Testing eight moments of three qubits

X, Y, Z are Pauli matrices. Does any state have these means?
  (a) ⟨X₁⟩ = −0.4, ⟨X₂Z₃⟩ = 0.8, ⟨Y₂Y₃⟩ = 0.2, ⟨Z₁X₂⟩ = 1, ⟨Z₁Z₃⟩ = 0.8, ⟨Z₂X₃⟩ = 0, ⟨X₁X₂Z₃⟩ = −0.5, ⟨X₁Z₂X₃⟩ = −0.5
  (b) ⟨X₁⟩ = −0.1, ⟨X₂Z₃⟩ = −0.3, ⟨Y₂Y₃⟩ = −0.3, ⟨Z₁X₂⟩ = 0.5, ⟨Z₁Z₃⟩ = −0.8, ⟨Z₂X₃⟩ = −0.3, ⟨X₁X₂Z₃⟩ = −0.1, ⟨X₁Z₂X₃⟩ = 0.4
  (c) ⟨X₁⟩ = 0.5, ⟨X₂Z₃⟩ = 0.1, ⟨Y₂Y₃⟩ = 0.3, ⟨Z₁X₂⟩ = 0.1, ⟨Z₁Z₃⟩ = 0.5, ⟨Z₂X₃⟩ = −0.7, ⟨X₁X₂Z₃⟩ = 0.4, ⟨X₁Z₂X₃⟩ = 0.3
  (d) ⟨X₁⟩ = 0, ⟨X₂Z₃⟩ = 0.8, ⟨Y₂Y₃⟩ = −0.4, ⟨Z₁X₂⟩ = 0.4, ⟨Z₁Z₃⟩ = 0.4, ⟨Z₂X₃⟩ = −0.4, ⟨X₁X₂Z₃⟩ = 0.2, ⟨X₁Z₂X₃⟩ = −0.4

(a) For A = x₁·Z₁X₃ + x₂·X₂X₃ + x₃·Z₂Z₃ + x₄·iY₃ + x₅·iX₁Y₃ with real x, every state has ⟨A†A⟩ = xᵀMx ≥ 0. Here Mᵢⱼ is the real part of ⟨Oᵢ†Oⱼ⟩, for the operators O in A:
  M₁₁ = 1; M₁₂ = ⟨Z₁X₂⟩; M₁₃ = 0; M₁₄ = −⟨Z₁Z₃⟩; M₁₅ = 0
  M₂₂ = 1; M₂₃ = −⟨Y₂Y₃⟩; M₂₄ = −⟨X₂Z₃⟩; M₂₅ = −⟨X₁X₂Z₃⟩
  M₃₃ = 1; M₃₄ = ⟨Z₂X₃⟩; M₃₅ = ⟨X₁Z₂X₃⟩
  M₄₄ = 1; M₄₅ = ⟨X₁⟩
  M₅₅ = 1
With the given numbers, M = [[1, 1, 0, −0.8, 0], [1, 1, −0.2, −0.8, 0.5], [0, −0.2, 1, 0, −0.5], [−0.8, −0.8, 0, 1, −0.4], [0, 0.5, −0.5, −0.4, 1]]. No principal 2 × 2 minor is negative. Completing squares,
  10xᵀMx = (2/5)(5x₁ + 5x₂ − 4x₄)² + (2/45)(9x₄ − 10x₅)² + (1/10)(−2x₂ + 10x₃ − 5x₅)² + (1/990)(72x₂ + 55x₅)² − (62/11)x₂².

The squared forms are independent, so a negative coefficient makes xᵀMx negative for some x, and no state has these means. For example, A = 2Z₁X₃ − 2X₂X₃ + iX₁Y₃ demands 9 − 8⟨Z₁X₂⟩ + 4⟨X₁X₂Z₃⟩ ≥ 0, but 9 − 8 + 4·(−0.5) = −1.

(b) With the given numbers, M = [[1, 0.5, 0, 0.8, 0], [0.5, 1, 0.3, 0.3, 0.1], [0, 0.3, 1, −0.3, 0.4], [0.8, 0.3, −0.3, 1, −0.1], [0, 0.1, 0.4, −0.1, 1]]. Completing squares,
  10xᵀMx = (1/10)(10x₁ + 5x₂ + 8x₄)² + (1/10)(3x₂ + 10x₃ − 3x₄ + 4x₅)² + (1/270)(−x₂ + 27x₄ + 2x₅)² + (13/36990)(137x₂ − 4x₅)² + (1148/137)x₅².

No square has a negative coefficient, which proves nothing by itself. But the means are those of 2|↑↑↓⟩ + 3|↑↓↓⟩ − |↓↑↑⟩ + |↓↑↓⟩ − 2|↓↓↑⟩ − |↓↓↓⟩ (with Z = 1 on ↑), of squared norm 20.

(c) With the given numbers, M = [[1, 0.1, 0, −0.5, 0], [0.1, 1, −0.3, −0.1, −0.4], [0, −0.3, 1, −0.7, 0.3], [−0.5, −0.1, −0.7, 1, 0.5], [0, −0.4, 0.3, 0.5, 1]]. Completing squares,
  10xᵀMx = (1/10)(10x₁ + x₂ − 5x₄)² + (1/10)(−3x₂ + 10x₃ − 7x₄ + 3x₅)² + (1/260)(−26x₂ + 26x₄ + 71x₅)² + (1/10)(8x₂ + 5x₅)² − (665/52)x₅².

No state has these means: A = Z₁X₃ + Z₂Z₃ + 2iY₃ − iX₁Y₃ demands 7 − 4⟨Z₁Z₃⟩ + 4⟨Z₂X₃⟩ − 2⟨X₁Z₂X₃⟩ − 4⟨X₁⟩ ≥ 0, but 7 − 4·0.5 + 4·(−0.7) − 2·0.3 − 4·0.5 = −0.4.

(d) With the given numbers, M = [[1, 0.4, 0, −0.4, 0], [0.4, 1, 0.4, −0.8, −0.2], [0, 0.4, 1, −0.4, −0.4], [−0.4, −0.8, −0.4, 1, 0], [0, −0.2, −0.4, 0, 1]]. Completing squares,
  5xᵀMx = (1/5)(5x₁ + 2x₂ − 2x₄)² + (1/5)(−x₂ − 2x₃ + 5x₅)² + (4/25)(5x₂ + 2x₃ − 4x₄)² + (1/1025)(−18x₃ + 41x₄)² + (133/41)x₃².

The means pass, and are those of 2|↑↑↑⟩ − |↑↑↓⟩ + |↑↓↑⟩ + |↑↓↓⟩ − |↓↑↑⟩ − |↓↑↓⟩ + |↓↓↓⟩, of squared norm 10.